# Aronszajn's intermediate Hamiltonians, which keep a few squares of a positive perturbation: one C–Cl σ bond and two lone pairs of chlorobenzene with its Cl–C2 bond stretched to 1.95 Å

Chlorobenzene (C₆H₅Cl, SMILES Clc1ccccc1, with its heavy atoms numbered from the left), with its Cl–C2 bond stretched from 1.73 to 1.95 Å. It lies in the yz plane. We keep 6 electrons in 4 localized RHF/6-31G orbitals, and freeze the other 52. Filled in the mean field: 1 = σ(Cl–C2), 2 = py(Cl), 3 = px(Cl). Empty: 4 = σ*(Cl–C2). The exchange integrals (pq|pq) listed below are rounded up, to keep the repulsion positive.

H = Σ h_pq E_pq + ½ Σ (pq|rs) (E_pq E_rs − δ_qr E_ps), where E_pq = a†_p↑ a_q↑ + a†_p↓ a_q↓. It is defined by these rounded integrals, in units of 10 millihartree, with h_pq = h_qp and (pq|rs) = (qp|rs) = (rs|pq). Any others are zero.
h11 = −283, h22 = −269, h33 = −268, h44 = −207, h14 = −34
(11|11) = 55, (11|22) = 42, (11|33) = 42, (11|44) = 51, (22|22) = 52, (22|33) = 47, (22|44) = 37, (33|33) = 52, (33|44) = 37, (44|44) = 54
(12|12) = 3, (13|13) = 3, (14|14) = 14, (23|23) = 3, (24|24) = 2, (34|34) = 2
(22|14) = 10, (33|14) = 10, (44|14) = −7
(12|24) = 2, (13|34) = 2

Proved bounds are rounded outwards, and the gaps between them come from the printed numbers. Means, estimates and other approximate numbers below are rounded one at a time, so a list of them can miss its exact total in the last digit, and one that shows as zero may just be small.

Let E be the lowest energy of 6 electrons in a singlet. The plan is to write H = B + V, where B's spectrum is known and V is positive, and then to keep just enough of V. We use the whole space to decide what to keep. But the proof needs V's action on only a few states, so it also works when there are infinitely many, provided that B has only finitely many levels, and no continuum, below E. Write n1 = E_11, T12 = E_12 + E_21 and so on.

## A trial state

H is small enough to diagonalize numerically, so we use the ground state and its energy to choose a short trial state, allowing up to nine configurations and 30 determinants in all. For an upper bound, mix these configurations, where |↑22↓⟩ means a†_1↑ a†_2↑ a†_2↓ a†_3↑ a†_3↓ a†_4↓ acting on the vacuum, and so on:
φ1 = |2220⟩
φ2 = |0222⟩
φ3 = |↑22↓⟩ − |↓22↑⟩
φ4 = |2202⟩
The determinant |2220⟩ has the energy −2·283 − 2·269 − 2·268 + 55 + 52 + 52 + 4·42 + 4·42 + 4·47 − 2·3 − 2·3 − 2·3 = −975. By the Slater–Condon rules, the lower triangle of ⟨φi|H + 975|φj⟩ is
φ1: 0
φ2: 14, 115
φ3: 4, −10, 136
φ4: 2, 3, −4, 100
Take ψ = 50 φ1 − 6 φ2 − 2 φ3 − φ4. Then ⟨ψ|H + 975|ψ⟩ = −4836 and ⟨ψ|ψ⟩ = 2545, so E ≤ −975 − 4836/2545 ≤ −976.90.

## Choosing the solvable part

Taking V to be the whole repulsion would leave a lowest energy of about −1666, which is far too low. So put only the repulsion of the density's fluctuation into V. That is ½ Σ (pq|rs) δE_pq δE_rs, with each δE measured from its mean in φ1, and an exact Cholesky factorization shows that it is a sum of squares. What it leaves of H is
−842 − 42.5 n1 − 17 n2 − 16 n3 + 7 n4 + 7.5 T14
Squaring a_p ± a_q and its adjoint bounds each ±T_pq by n_p + n_q, by 4 − n_p − n_q, and so by 2. Use the first if φ1 has fewer than two electrons in p and q, the second if it has more, and otherwise 2. Putting those squares into V too leaves
B = −857 − 42.5 n1 − 17 n2 − 16 n3 + 7 n4

From here on, measure energies from −975, so that the upper bound from ψ is −1.90. With the occupations written in a row, the lowest of B's 10 singlet levels are
−33 for 2220, −10 for 2211, −9 for 2121, 13 for 2202, 14 for 2112, 15 for 2022
Each square that we keep will have rank one, so adding it to B can lift only one level past a given energy. So a tight bound needs a square for each level of B below E. If no level lies between E and the energy of ψ, that is three squares.

## Keeping one square

Since V = H − B is positive, the Cauchy–Schwarz inequality gives V ≥ V|ψ⟩⟨ψ|V/⟨ψ|V|ψ⟩. More generally, for several states u,
V ≥ Σ V|u_j⟩ (S⁻¹)_jk ⟨u_k|V, with S_jk = ⟨u_j|V|u_k⟩,
because the difference is (1 − R)† V (1 − R), for R = Σ |u_j⟩ (S⁻¹)_jk ⟨u_k|V. Call B plus the right-hand side H′. It acts on each u just as H does, so it is best to start with a good trial state.
For the normalized ψ, V has a mean of about 29.5, and Vψ has a length of about 32.0, with 93% of its weight on 2220 and 6.9% on 0222, leaving out any smaller parts.

The lowest levels of H′ are now about −10.00, −9.00 and −2.08. In its lowest state, the part of V that has been left out has a mean of about 46.00.

## The second square

Let w be the lowest state of H′, normalized, and V′ the part of V that is left out. Adding a state χ to the u raises the energy of w by ⟨χ|V′|w⟩²/⟨χ|V′|χ⟩, but the lowest level can't rise past the present second one. For each new square, we evaluate that formula for every configuration of up to six determinants that the u don't already span. The leading candidates are those in the top three, either by that formula or by their weight in w. Here are the leading candidates out of 10 configurations, with computed values.

|2220⟩: weight 0.000 in w, raises its energy by 0.00, new lowest level −10.00
|22↑↓⟩ − |22↓↑⟩: weight 1.000 in w, raises its energy by 46.00, new lowest level −9.00
|2202⟩: weight 0.000 in w, raises its energy by 0.00, new lowest level −10.00
|↑2↓2⟩ − |↓2↑2⟩: weight 0.000 in w, raises its energy by 4.86, new lowest level −9.00

Take χ1 = |22↑↓⟩ − |22↓↑⟩. For the normalized χ1, V has a mean of about 46.0, and Vχ1 has a length of about 49.0, with 88% of its weight on 2211 and 12% on 1212, leaving out any smaller parts.

The lowest levels of H′ are now about −9.00, −2.08 and 13.00. In its lowest state, the part of V that has been left out has a mean of about 46.00.

## The third square

|2220⟩: weight 0.000 in w, raises its energy by 0.00, new lowest level −9.00
|2202⟩: weight 0.000 in w, raises its energy by 0.00, new lowest level −9.00
|2↑2↓⟩ − |2↓2↑⟩: weight 1.000 in w, raises its energy by 46.00, new lowest level −2.08
|↑↓22⟩ − |↓↑22⟩: weight 0.000 in w, raises its energy by 4.86, new lowest level −6.85

Take χ2 = |2↑2↓⟩ − |2↓2↑⟩. For the normalized χ2, V has a mean of about 46.0, and Vχ2 has a length of about 49.0, with 88% of its weight on 2121 and 12% on 1122, leaving out any smaller parts.

The lowest levels of H′ are now about −2.08, 13.00 and 14.00. In its lowest state, the part of V that has been left out has a mean of about 0.90.
The lowest level is now within about 12% of the upper bound, which is our rule for stopping.

## Proving the bound

Completing squares in two different orders shows that the number of levels of H′ below L is the number of levels of B below L, less the number of negative eigenvalues of the Weinstein–Aronszajn matrix
W_jk = S_jk + ⟨u_j|V (B − L)⁻¹ V|u_k⟩.
Take L = −2.09, which has three levels of B below it. With the states as written, and not normalized, the lower triangle of W is about
ψ: −23.8
χ1: 0, −429
χ2: 0, 0, −507
Gaussian elimination in exact arithmetic, on the unrounded matrix, gives pivots of about −24, −429 and −507, of which three are negative. So H′ has no level below L, and E ≥ −975 − 2.09 = −977.09.

## Result

So −977.09 ≤ E ≤ −976.90 is proved for this Hamiltonian. The window is 0.19 wide (about 1.9 millihartree), against the 1.9 by which the upper bound lies below the mean-field determinant. Diagonalizing in floating point gives E ≈ −976.93, which isn't part of the proof.

# The same method for two O–O σ bonds and one lone pair of the molecule O=COOO

The molecule CH₂O₄ (SMILES O=COOO, with its heavy atoms numbered from the left). Bond lengths in Å: O3–O4 1.43; O4–O5 1.37. We keep 6 electrons in 5 localized RHF/6-31G* orbitals, and freeze the other 34. Filled in the mean field: 1 = σ(O4–O5), 2 = σ(O3–O4), 3 = p(O4). Empty: 4 = σ*(O3–O4), 5 = σ*(O4–O5). The exchange integrals (pq|pq) listed below are rounded up, to keep the repulsion positive.

H = Σ h_pq E_pq + ½ Σ (pq|rs) (E_pq E_rs − δ_qr E_ps), where E_pq = a†_p↑ a_q↑ + a†_p↓ a_q↓. It is defined by these rounded integrals, in millihartree, with h_pq = h_qp and (pq|rs) = (qp|rs) = (rs|pq). Any others are zero.
h11 = −3932, h22 = −3733, h33 = −3725, h44 = −3025, h55 = −2934, h12 = −195, h13 = −12, h14 = 41, h15 = −600, h23 = −12, h24 = 592, h25 = −35, h34 = 9, h35 = −4, h45 = −14
(11|11) = 807, (11|22) = 470, (11|33) = 611, (11|44) = 493, (11|55) = 735, (22|22) = 758, (22|33) = 572, (22|44) = 704, (22|55) = 455, (33|33) = 817, (33|44) = 600, (33|55) = 589, (44|44) = 710, (44|55) = 485, (55|55) = 728
(12|12) = 20, (13|13) = 39, (14|14) = 21, (15|15) = 222, (23|23) = 31, (24|24) = 221, (25|25) = 18, (34|34) = 30, (35|35) = 30, (45|45) = 25
(11|12) = 17, (11|13) = 2, (11|15) = 24, (11|23) = 2, (11|24) = −139, (11|25) = 34, (11|34) = −2, (11|45) = 5, (22|12) = 29, (22|13) = 1, (22|14) = −30, (22|15) = 124, (22|23) = 2, (22|24) = 10, (22|25) = −7, (22|34) = −1, (22|35) = 1, (22|45) = −9, (33|12) = 24, (33|13) = 3, (33|14) = −2, (33|15) = 186, (33|23) = 4, (33|24) = −185, (33|25) = 2, (33|34) = −4, (33|35) = 2, (33|45) = 25, (44|12) = 19, (44|13) = 2, (44|14) = −19, (44|15) = 137, (44|23) = 3, (44|24) = −13, (44|25) = −10, (44|34) = −2, (44|35) = 1, (44|45) = 4, (55|12) = 7, (55|13) = 3, (55|14) = 5, (55|15) = −2, (55|23) = 2, (55|24) = −134, (55|25) = 26, (55|34) = −2, (55|45) = 12
(12|14) = −18, (12|15) = 23, (12|24) = −16, (12|25) = 14, (12|45) = −16, (13|23) = 13, (13|24) = −1, (13|34) = −8, (13|35) = 31, (14|15) = −7, (14|24) = −4, (14|25) = −14, (14|45) = 19, (15|23) = 1, (15|24) = −67, (15|25) = −11, (15|34) = −1, (15|35) = 1, (15|45) = 11, (23|24) = −1, (23|34) = −27, (23|35) = 7, (24|25) = −13, (24|34) = 2, (24|35) = −1, (24|45) = −18, (25|45) = −16, (34|35) = −4

Let E be the lowest energy of 6 electrons in a singlet.

## A trial state

H is small enough to diagonalize numerically, so we use the ground state and its energy to choose a short trial state, allowing up to nine configurations and 30 determinants in all. For an upper bound, mix these configurations, where |↑↓202⟩ means a†_1↑ a†_2↓ a†_3↑ a†_3↓ a†_5↑ a†_5↓ acting on the vacuum, and so on:
φ1 = |22200⟩
φ2 = |20220⟩
φ3 = |02202⟩
φ4 = |↑↑2↓↓⟩ − 2|↑↓2↑↓⟩ + |↑↓2↓↑⟩ + |↓↑2↑↓⟩ − 2|↓↑2↓↑⟩ + |↓↓2↑↑⟩
φ5 = |00222⟩
φ6 = |22020⟩
φ7 = |↑↓202⟩ − |↓↑202⟩
φ8 = |22002⟩
φ9 = |202↑↓⟩ − |202↓↑⟩
The determinant |22200⟩ has the energy −2·3932 − 2·3733 − 2·3725 + 807 + 758 + 817 + 4·470 + 4·611 + 4·572 − 2·20 − 2·39 − 2·31 = −13966. By the Slater–Condon rules, the lower triangle of ⟨φi|H + 13966|φj⟩ is
φ1: 0
φ2: 221, 1572
φ3: 222, 0, 1791
φ4: −402, −306, −306, 22440
φ5: 0, 222, 221, −402, 3379
φ6: 30, 31, 0, 0, 0, 1005
φ7: 22, 0, −212, −330, −8, 0, 3500
φ8: 30, 0, 39, 0, 0, 25, −26, 1181
φ9: −26, 122, 0, 636, 14, 0, 70, 0, 3448
Take ψ = 200 φ1 − 27 φ2 − 24 φ3 + 3 φ4 + 4 φ5 − 5 φ6 − 2 φ7 − 4 φ8 + 2 φ9. Then ⟨ψ|H + 13966|ψ⟩ = −2653457 and ⟨ψ|ψ⟩ = 41486, so E ≤ −13966 − 2653457/41486 ≤ −14029.9.

## Choosing the solvable part

Taking V to be the whole repulsion would leave a lowest energy of about −24025, which is far too low. So put only the repulsion of the density's fluctuation into V. That is ½ Σ (pq|rs) δE_pq δE_rs, with each δE measured from its mean in φ1, and an exact Cholesky factorization shows that it is a sum of squares. What it leaves of H is
−11376 − 710.5 n1 − 657 n2 − 198.5 n3 + 65.5 n4 + 112.5 n5 − 77 T12 − 3 T13 − 7 T14 + 25 T15 − 4 T24 + 7.5 T25 − 1.5 T34 + T35 + 32 T45
Squaring a_p ± a_q and its adjoint bounds each ±T_pq by n_p + n_q, by 4 − n_p − n_q, and so by 2. Use the first if φ1 has fewer than two electrons in p and q, the second if it has more, and otherwise 2. Putting those squares into V too leaves
B = −11788 − 630.5 n1 − 580 n2 − 195.5 n3 + 33.5 n4 + 80.5 n5

From here on, measure energies from −13966, so that the upper bound from ψ is −63.9. With the occupations written in a row, the lowest of B's 50 singlet levels are
−634 for 22200, −405 for 22110, −358 for 22101, −176 for 22020, −129 for 22011, −82 for 22002, −20.5 for 21210, 26.5 for 21201, 30 for 12210
Each square that we keep will have rank one, so adding it to B can lift only one level past a given energy. So a tight bound needs a square for each level of B below E. If no level lies between E and the energy of ψ, that is six squares.

## Keeping one square

For the normalized ψ, V has a mean of about 523, and Vψ has a length of about 579, with 93% of its weight on 22200, 3.0% on 02202 and 2.3% on 20220, leaving out any smaller parts.

The lowest levels of H′ are now about −405.0, −358.0 and −176.1. In its lowest state, the part of V that has been left out has a mean of about 774.0.

## The second square

Here are the leading candidates out of 50 configurations, with computed values.

|22200⟩: weight 0.000 in w, raises its energy by 0.0, new lowest level −405.0
|22↑↓0⟩ − |22↓↑0⟩: weight 1.000 in w, raises its energy by 774.0, new lowest level −358.0
|22↑0↓⟩ − |22↓0↑⟩: weight 0.000 in w, raises its energy by 0.5, new lowest level −405.0
|2↑↓20⟩ − |2↓↑20⟩: weight 0.000 in w, raises its energy by 43.8, new lowest level −388.0
|02↑↓2⟩ − |02↓↑2⟩: weight 0.000 in w, raises its energy by 42.6, new lowest level −382.4

Take χ1 = |22↑↓0⟩ − |22↓↑0⟩. For the normalized χ1, V has a mean of about 774, and Vχ1 has a length of about 838, with 85% of its weight on 22110, 7.0% on 02112 and 5.6% on 21120, leaving out any smaller parts.

The lowest levels of H′ are now about −358.0, −176.1 and −129.3. In its lowest state, the part of V that has been left out has a mean of about 793.9.

## The third square

|22200⟩: weight 0.000 in w, raises its energy by 0.0, new lowest level −358.0
|22↑0↓⟩ − |22↓0↑⟩: weight 0.999 in w, raises its energy by 793.9, new lowest level −176.1
|2↑↓20⟩ − |2↓↑20⟩: weight 0.000 in w, raises its energy by 0.6, new lowest level −357.8
|20↑2↓⟩ − |20↓2↑⟩: weight 0.000 in w, raises its energy by 42.9, new lowest level −336.5
|↑2↓02⟩ − |↓2↑02⟩: weight 0.000 in w, raises its energy by 49.9, new lowest level −337.9

Take χ2 = |22↑0↓⟩ − |22↓0↑⟩. For the normalized χ2, V has a mean of about 795, and Vχ2 has a length of about 862, with 85% of its weight on 22101, 6.6% on 20121 and 6.5% on 12102, leaving out any smaller parts.

The lowest levels of H′ are now about −176.1, −129.3 and −82.0. In its lowest state, the part of V that has been left out has a mean of about 1181.7.

## The fourth square

|22200⟩: weight 0.001 in w, raises its energy by 33.8, new lowest level −163.1
|22020⟩: weight 0.999 in w, raises its energy by 1181.7, new lowest level −129.3
|20220⟩: weight 0.000 in w, raises its energy by 1.2, new lowest level −175.6
|02022⟩: weight 0.000 in w, raises its energy by 31.3, new lowest level −161.7

Take χ3 = |22020⟩. For the normalized χ3, V has a mean of about 1181, and Vχ3 has a length of about 1211, with 95% of its weight on 22020 and 3.4% on 02022, leaving out any smaller parts.

The lowest levels of H′ are now about −129.3, −82.1 and −66.6. In its lowest state, the part of V that has been left out has a mean of about 1007.0.

## The fifth square

|22200⟩: weight 0.005 in w, raises its energy by 0.0, new lowest level −129.3
|220↑↓⟩ − |220↓↑⟩: weight 0.995 in w, raises its energy by 1007.0, new lowest level −82.1
|2↑02↓⟩ − |2↓02↑⟩: weight 0.000 in w, raises its energy by 45.7, new lowest level −113.9
|20220⟩: weight 0.000 in w, raises its energy by 0.0, new lowest level −129.3
|↑20↓2⟩ − |↓20↑2⟩: weight 0.000 in w, raises its energy by 50.7, new lowest level −111.0

Take χ4 = |220↑↓⟩ − |220↓↑⟩. For the normalized χ4, V has a mean of about 1013, and Vχ4 has a length of about 1074, with 89% of its weight on 22011, 5.2% on 12012 and 4.5% on 21021, leaving out any smaller parts.

The lowest levels of H′ are now about −82.1, −67.1 and −20.5. In its lowest state, the part of V that has been left out has a mean of about 1261.8.

## The sixth square

|22200⟩: weight 0.000 in w, raises its energy by 25.1, new lowest level −72.1
|22002⟩: weight 0.999 in w, raises its energy by 1261.8, new lowest level −67.1
|20220⟩: weight 0.000 in w, raises its energy by 0.0, new lowest level −82.1
|20022⟩: weight 0.000 in w, raises its energy by 30.4, new lowest level −69.3

Take χ5 = |22002⟩. For the normalized χ5, V has a mean of about 1263, and Vχ5 has a length of about 1292, with 96% of its weight on 22002 and 2.9% on 20022, leaving out any smaller parts.

The lowest levels of H′ are now about −67.1, −20.5 and 26.7. In its lowest state, the part of V that has been left out has a mean of about 14.2.
The lowest level is now within about 12% of the upper bound, which is our rule for stopping.

## Proving the bound

Take L = −67.1, which has six levels of B below it. With the states as written, and not normalized, the lower triangle of W is about
ψ: −20968
χ1: 815, −1578
χ2: −325, −205, −2373
χ3: 3017, −40.4, 3.93, −11569
χ4: 23397, 26.3, −59.2, −173, −30713
χ5: −468, 0.935, 339, −2350, −2043, −105718
Gaussian elimination in exact arithmetic, on the unrounded matrix, gives pivots of about −20968, −1546, −2337, −11130, −2958 and −101293, of which six are negative. So H′ has no level below L, and E ≥ −13966 − 67.1 = −14033.1.

## Result

So −14033.1 ≤ E ≤ −14029.9 is proved for this Hamiltonian. The window is 3.2 millihartree wide, against the 63.9 by which the upper bound lies below the mean-field determinant. Diagonalizing in floating point gives E ≈ −14030.9, which isn't part of the proof.